Squares of spin sums for a Heisenberg magnet on a strip of four triangles

Site i has spin sᵢ and spin vector Sᵢ (ħ = 1). Enclose the lowest eigenvalue E₀ of
  (a) H = 2S₁·S₂ + S₁·S₃ + 2S₂·S₃ + 2S₂·S₄ + S₃·S₄ + 2S₃·S₅ + 2S₄·S₅ + S₄·S₆ + 2S₅·S₆, with spin 7/2 on sites 1 and 6; 1 on sites 2, 3, 4 and 5
  (b) H = S₁·S₂ + S₁·S₃ + S₂·S₃ + S₂·S₄ + S₃·S₄ + S₃·S₅ + S₄·S₅ + S₄·S₆ + S₅·S₆, with all spins 5/2

Bounds are rounded outwards (lower ones down, upper ones up). Percentages come from the rounded numbers as printed, and those for product states are rounded up.

(a) Each Sᵢ² is a number, so any diagonal may be added to the matrix of couplings. The diagonal (1, 6, 4, 4, 6, 1) makes it positive semidefinite:
  2H + S₁² + 6S₂² + 4S₃² + 4S₄² + 6S₅² + S₆² = (S₁ + 2S₂ + S₃)² + 2(S₂ + S₄)² + (S₄ + 2S₅ + S₆)² + (S₃ + S₄)² + 2(S₃ + S₅)².
So E₀ ≥ −[63/4 + 6·2 + 4·2 + 4·2 + 6·2 + 63/4]/2 = −143/4 = −35.75. Not every square can vanish:
  (S₁ + 2S₂ + S₃)² ≥ 11/4. With A = S₁ + S₃ and B = S₂ it equals 2(A + B)² − A² + 2B², which is least when A + B, A and B have the spins 3/2, 5/2 and 1.
  (S₄ + 2S₅ + S₆)² ≥ 11/4. With A = S₄ + S₆ and B = S₅ it equals 2(A + B)² − A² + 2B², which is least when the spins are 3/2, 5/2 and 1.
This adds [11/4 + 11/4]/2, and E₀ ≥ −33.

For an upper bound, take coherent spins in a plane, with sites 1 to 6 at 0°, 180°, 180°, 0°, 0°, 180°. Each bond gives its coupling times sᵢsⱼ times a cosine. Leaving out any zeros, ⟨H⟩ = 7·(−1) + (7/2)·(−1) + 2 + 2·(−1) − 1 + 2·(−1) + 2 + (7/2)·(−1) + 7·(−1) = −22. For classical vectors of lengths sᵢ the same identity gives H ≥ −89/4, so no product state is more than 1.2% deeper.

To do better, take the state with
  S₁ + S₄ (spin 9/2) and S₂ coupled to spin 7/2 down, with scalar product −11/2 and ⟨S₁ᶻ⟩ = −539/162, ⟨S₂ᶻ⟩ = 7/9, ⟨S₄ᶻ⟩ = −77/81
  S₅ and S₃ + S₆ (spin 9/2) coupled to spin 7/2 up, with scalar product −11/2 and ⟨S₃ᶻ⟩ = 77/81, ⟨S₅ᶻ⟩ = −7/9, ⟨S₆ᶻ⟩ = 539/162
In a group of sites at its largest spin p, Sᵢ acts as sᵢ/p times the group's spin, and an inner bond gives sᵢsⱼ. The moments follow from a rule: if spins p and q are coupled to total spin S with Sᶻ = S, the first has the mean z component [S(S+1) + p(p+1) − q(q+1)]/(2S + 2). A bond between separate factors of the state gives ⟨Sᵢᶻ⟩⟨Sⱼᶻ⟩. This gives ⟨H⟩ = 2·(−77/18) + (−539/162)·(77/81) + 2·(7/9)·(77/81) + 2·(−11/9) + (77/81)·(−77/81) + 2·(−11/9) + 2·(−77/81)·(−7/9) + (−77/81)·(539/162) + 2·(−77/18) ≤ −26.2719.

Hence −33 ≤ E₀ ≤ −26.2719, a gap of 26% of the trial energy's depth below the spectrum's mean (at 0). Numerically (uncertified) E₀ ≈ −27.6161, so the lower bound has 80% of the slack.

(b) The diagonal (3/2, 3/2, 2, 2, 3/2, 2) makes the couplings positive semidefinite:
  2H + (3/2)S₁² + (3/2)S₂² + 2S₃² + 2S₄² + (3/2)S₅² + 2S₆² = (1/2)(S₄ + S₅ + 2S₆)² + (1/4)(2S₃ + S₄ + 2S₅)² + (1/6)(3S₁ + 2S₂ + 2S₃)² + (1/12)(2S₂ + 2S₃ + 3S₄)² + (1/2)(S₂ + S₄)².
So E₀ ≥ −[(3/2)·(35/4) + (3/2)·(35/4) + 2·(35/4) + 2·(35/4) + (3/2)·(35/4) + 2·(35/4)]/2 = −735/16 = −45.9375. Also
  (S₄ + S₅ + 2S₆)² ≥ 5. With A = S₄ + S₅ and B = S₆ it equals 2(A + B)² − A² + 2B², which is least when the spins are 3/2, 4 and 5/2.
  (2S₃ + S₄ + 2S₅)² ≥ 11/4. With A = S₃ + S₅ and B = S₄ it equals 2(A + B)² + 2A² − B², which is least when the spins are 3/2, 1 and 5/2.
  (3S₁ + 2S₂ + 2S₃)² ≥ 27/4. With A = S₁ and B = S₂ + S₃ it equals 6(A + B)² + 3A² − 2B², which is least when the spins are 1/2, 5/2 and 3.
  (2S₂ + 2S₃ + 3S₄)² ≥ 27/4. With A = S₂ + S₃ and B = S₄ it equals 6(A + B)² − 2A² + 3B², which is least when the spins are 1/2, 3 and 5/2.
This adds [(1/2)·5 + (1/4)·(11/4) + (1/6)·(27/4) + (1/12)·(27/4)]/2, and E₀ ≥ −87/2 = −43.5.

For an upper bound, take coherent spins in a plane, with sites 1 to 6 at 0°, 210°, 150°, 0°, 300°, 150°. Then ⟨H⟩ = (25/4)·(−√3/2) + (25/4)·(−√3/2) + (25/4)·(1/2) + (25/4)·(−√3/2) + (25/4)·(−√3/2) + (25/4)·(−√3/2) + (25/4)·(1/2) + (25/4)·(−√3/2) + (25/4)·(−√3/2) = 25/4 − 175√3/8 ≤ −31.6386. For classical vectors the same identity gives H ≥ −525/16, so no product state is more than 3.8% deeper.

To do better, take the state with
  S₂ + S₃ + S₆ (spin 15/2) and S₁ + S₄ + S₅ (spin 15/2) coupled to spin 0, with scalar product −255/4
This gives ⟨H⟩ = −85/12 − 85/12 + 25/4 − 85/12 − 85/12 − 85/12 + 25/4 − 85/12 − 85/12 = −445/12 ≤ −37.0833.

Hence −43.5 ≤ E₀ ≤ −37.0833, a gap of 17% of the trial energy's depth below the spectrum's mean (at 0).